Matching powers in a factorization for a particle on the 3-sphere

(a) A particle on the unit 3-sphere has H = −∇² + V with V = −(15/2) cos²θ − 6 cos³θ − (9/4) cos⁴θ (ħ²/2m = 1), where θ is the angle from a pole. E₀ is its lowest energy. Choose the factorization so as to cancel as much of V as possible. Does it give E₀ exactly?
(b) As in (a), with V = (9/4) cos θ − 8 cos²θ − 8 cos³θ − 4 cos⁴θ.

Bounds are rounded outwards (lower ones down, upper ones up). Gaps and percentages come from the rounded numbers as printed.

(a) The ground state has no node, so work among functions of θ alone. Here ∇²ψ = ψ″ + 2ψ′ cot θ, with weight sin²θ. With c = cos θ ∈ [−1, 1], V = −9c⁴/4 − 6c³ − 15c²/2.

For real W(θ), integrating ‖ψ′ + Wψ‖² by parts gives H = A†A + U, with A = d/dθ + W and U = V + div W − W², where div W = W′ + 2W cot θ. As A†A ≥ 0, E₀ ≥ inf U, and a number lies under U if the difference can be written with no negative term. Take W = (ac + b) sin θ, and cancel the coefficients in U of
  c⁴: a² − 9/4 = 0, take a = 3/2
  c³: 2ab − 6 = 3b − 6 = 0, so b = 2

With W = (3c/2 + 2) sin θ,
  div W = 6c² + 6c − 3/2 and W² = −9c⁴/4 − 6c³ − 7c²/4 + 6c + 4
  U = c²/4 − 11/2
  U + 11/2 = c²/4 ≥ 0
so E₀ ≥ −11/2 = −5.5, though not with equality, as U isn't constant.

It pays to cancel less. For W = (23c/15 + 29/15) sin θ,
  div W = 92c²/15 + 29c/5 − 23/15 and W² = −529c⁴/225 − 1334c³/225 − 104c²/75 + 1334c/225 + 841/225
  U = 91c⁴/900 − 16c³/225 + c²/50 − 29c/225 − 1186/225
  U + 43/8 = (c − 2/3)²[(91/900)(c + 86/273)² + 3683/73710] + (139/1800 − 469c/6075) ≥ 0
so E₀ ≥ −43/8 = −5.375.

Upper bound. The mean energy of any trial state is at least E₀. Take ψ = 1 + 2c, so that ψ′ = −2 sin θ. Averaging over the normalized measure, ⟨cⁿ⁺²⟩/⟨cⁿ⟩ = (n + 1)/(n + 4) and odd moments vanish, so ⟨c²⟩ = 1/4, ⟨c⁴⟩ = 1/8 and ⟨c⁶⟩ = 5/64. Then
  norm = ⟨4c² + 4c + 1⟩ = 1 + 1 = 2
  kinetic = ⟨−4c² + 4⟩ = −1 + 4 = 3
  potential = ⟨−9c⁶ − 33c⁵ − 225c⁴/4 − 36c³ − 15c²/2⟩ = −45/64 − 225/32 − 15/8 = −615/64
and E₀ ≤ (3 − 615/64)/2 = −423/128 < −3.304.

A more flexible state does better. Take ψ = 1 + 4c + 5c², so that ψ′ = (−10c − 4) sin θ. With ⟨c⁸⟩ = 7/128 as well,
  norm = ⟨25c⁴ + 40c³ + 26c² + 8c + 1⟩ = 25/8 + 13/2 + 1 = 85/8
  kinetic = ⟨−100c⁴ − 80c³ + 84c² + 80c + 16⟩ = −25/2 + 21 + 16 = 49/2
  potential = ⟨−225c⁸/4 − 240c⁷ − 486c⁶ − 474c⁵ − 981c⁴/4 − 66c³ − 15c²/2⟩ = −1575/512 − 1215/32 − 981/32 − 15/8 = −37671/512
and E₀ ≤ (49/2 − 37671/512)/(85/8) = −25127/5440 < −4.618.

So −5.375 ≤ E₀ ≤ −4.618, a gap of 7.3% of the zero-point energy (10.4). Numerically (uncertified) E₀ ≈ −5.3468. On the same scale the lower bounds −5.500 and −5.375 miss it by 1.5% and 0.27%, and the upper bounds −3.304 and −4.618 by 20% and 7.0%.

(b) With c = cos θ ∈ [−1, 1], V = −4c⁴ − 8c³ − 8c² + 9c/4.

Take W = (ac + b) sin θ, and cancel the coefficients in U of
  c⁴: a² − 4 = 0, take a = 2
  c³: 2ab − 8 = 4b − 8 = 0, so b = 2

With W = (2c + 2) sin θ,
  div W = 8c² + 6c − 2 and W² = −4c⁴ − 8c³ + 8c + 4
  U = c/4 − 6
  U + 25/4 = c/4 + 1/4 = (1/4)(c + 1) ≥ 0
so E₀ ≥ −25/4 = −6.25, though not with equality, as U isn't constant.

It pays to cancel less. For W = (17c/8 + 15/8) sin θ,
  div W = 17c²/2 + 45c/8 − 17/8 and W² = −289c⁴/64 − 255c³/32 + c² + 255c/32 + 225/64
  U = 33c⁴/64 − c³/32 − c²/2 − 3c/32 − 361/64
  U + 293/50 = (33/64)(c² − c/33 − 3/5)² + (3/32)(c − 3/5)² + 259c²/10560 ≥ 0
so E₀ ≥ −293/50 = −5.86.

Upper bound. Take ψ = 1 + 2c, so that ψ′ = −2 sin θ. Averaging over the normalized measure, ⟨cⁿ⁺²⟩/⟨cⁿ⟩ = (n + 1)/(n + 4) and odd moments vanish, so ⟨c²⟩ = 1/4, ⟨c⁴⟩ = 1/8 and ⟨c⁶⟩ = 5/64. Then
  norm = ⟨4c² + 4c + 1⟩ = 1 + 1 = 2
  kinetic = ⟨−4c² + 4⟩ = −1 + 4 = 3
  potential = ⟨−16c⁶ − 48c⁵ − 68c⁴ − 31c³ + c² + 9c/4⟩ = −5/4 − 17/2 + 1/4 = −19/2
and E₀ ≤ (3 − 19/2)/2 = −13/4 = −3.25.

A more flexible state does better. Take ψ = 1 + 4c + 6c², so that ψ′ = (−12c − 4) sin θ. With ⟨c⁸⟩ = 7/128 as well,
  norm = ⟨36c⁴ + 48c³ + 28c² + 8c + 1⟩ = 9/2 + 7 + 1 = 25/2
  kinetic = ⟨−144c⁴ − 96c³ + 128c² + 96c + 16⟩ = −18 + 32 + 16 = 30
  potential = ⟨−144c⁸ − 480c⁷ − 784c⁶ − 559c⁵ − 184c⁴ − 9c³ + 10c² + 9c/4⟩ = −63/8 − 245/4 − 23 + 5/2 = −717/8
and E₀ ≤ (30 − 717/8)/(25/2) = −477/100 = −4.77.

So −5.86 ≤ E₀ ≤ −4.77, a gap of 9.2% of the zero-point energy (11.9). Numerically (uncertified) E₀ ≈ −5.807. On the same scale the lower bounds −6.25 and −5.86 miss it by 3.7% and 0.45%, and the upper bounds −3.25 and −4.77 by 21% and 8.7%.